Free energy of the spin-½ transverse-field Ising ferromagnet on the ruby lattice with two types of bond at T = 3/2

The infinite ruby lattice has sites A to F in each cell (x,y). With a bare letter meaning cell 0, the bonds of type 1 are the translates of A–D(−1,0), A–E(0,−1), B–D, B–F(0,−1), C–E and C–F(−1,0); those of type 2 are the translates of A–B, A–C, B–C, D–E, D–F and E–F. Each site has Pauli matrices X, Y, Z, and H is the sum of −XᵢXⱼ over bonds of type 1, −(1/4) XᵢXⱼ over bonds of type 2 and −4 Zᵢ over sites. Bound f = −T ln tr e^(−H/T) per site.

Bounds are rounded outwards (lower ones down, upper ones up). Gaps and their scale Δ come from the printed numbers, and Δ is rounded up.

Cover the lattice with copies of a tile of N sites. The product of their Gibbs states gives Nf ≤ −T ln tr e^(−H_tile/T) + ⟨cut bonds⟩ (Gibbs–Bogoliubov).

The tile 1 = F(0,−1), 2 = C(1,−1), 3 = E(1,−1), 4 = B, 5 = D, 6 = A(1,0) has the trace e^(16.251) + e^(12.25) + 2e^(11.44) + 2e^(10.14) + e^(9.58) + … ≈ 1.189×10⁷, and the cut bonds average zero, so f ≤ −4.0728.

Now order the sites by y, then x, then letter. Give each a shield, a few earlier sites, and let h be its bonds to earlier sites plus its field. By strong subadditivity, f is at least the mean over sites of ⟨h⟩ − T[S(site and shield) − S(shield)]. Each term alone is at least −T ln λmax(R), where R is e^(−h/T) traced over the site.
A has the earlier neighbours D(−1,0), E(0,−1), and R has eigenvalues 14.46 (×2), 19.77 (×2). Its shield then grows by F(−1,0), F(0,−1).
B has the earlier neighbours A, F(0,−1), and R has eigenvalues 15.14 (×2), 16.40 (×2). Its shield then grows by F(−1,0), E(1,−1).
C has the earlier neighbours B, A, F(−1,0), and R has eigenvalues 14.76 (×2), 15.69 (×4), 17.31 (×2). Its shield then grows by E(1,−1).
D has the earlier neighbour B, and R = 15.69. Its shield then grows by E(1,−1), C, F(1,−1).
E has the earlier neighbours D, C, and R has eigenvalues 15.14 (×2), 16.40 (×2). Its shield then grows by F(−1,0), F(1,−1).
F has the earlier neighbours E, D, and R has eigenvalues 14.46 (×2), 14.76 (×2). Its shield then grows by F(1,−1), E(1,−1).
So −(1/4) ln(19.77 × 16.40 × 17.31 × 15.69 × 16.40 × 14.76) gives f ≥ −4.22. The Markov entropy decomposition instead minimizes that mean over density matrices that agree wherever their images under H's symmetries overlap, with shields grown to k sites. Its gap to the best tiling's f ≤ −4.0728 is given relative to Δ = 3.05, the most that the best lower bound lets f lie below −T ln 2.
k | unknown averages | f ≥ | gap/Δ | time
1 | 66 | −4.0877 | 0.49% | 0.4 s
2 | 76 | −4.0849 | 0.40% | 0.3 s
3 | 233 | −4.0821 | 0.30% | 0.7 s
4 | 1069 | −4.0811 | 0.27% | 5 s

These are some uncertified averages in the density matrices that attain those bounds, with a dash where none of them holds the sites.
average | k = 1 | k = 2 | k = 4
⟨XX⟩ on A, D(−1,0) | 0.157 | 0.151 | 0.143
⟨XX⟩ on A, B | 0.065 | 0.063 | 0.046
⟨Z⟩ on A | 0.965 | 0.967 | 0.969
⟨XX⟩ on D(−1,0), E(0,−1) | 0.135 | 0.059 | 0.036
⟨XX⟩ on A, F(0,−1) | 0.094 | 0.092 | 0.018
⟨XX⟩ on B, F(−1,0) | 0.089 | 0.086 | 0.011
⟨XX⟩ on B, E(1,−1) | – | 0.124 | 0.025

For comparison, the high-temperature series −T ln 2 − (273/32)T⁻¹ − (1/192)T⁻² + (83105/3072)T⁻³ is no bound. It is set beside the bounds on f here.
T | k = 3 ≥ | tiles ≤ | series
6 | −5.473 | −5.467 | −5.456
3 | −4.284 | −4.276 | −3.922
3/2 | −4.083 | −4.072 | 1.286
3/4 | −4.077 | −4.062 | 52.220
3/8 | −4.083 | −4.062 | 489.947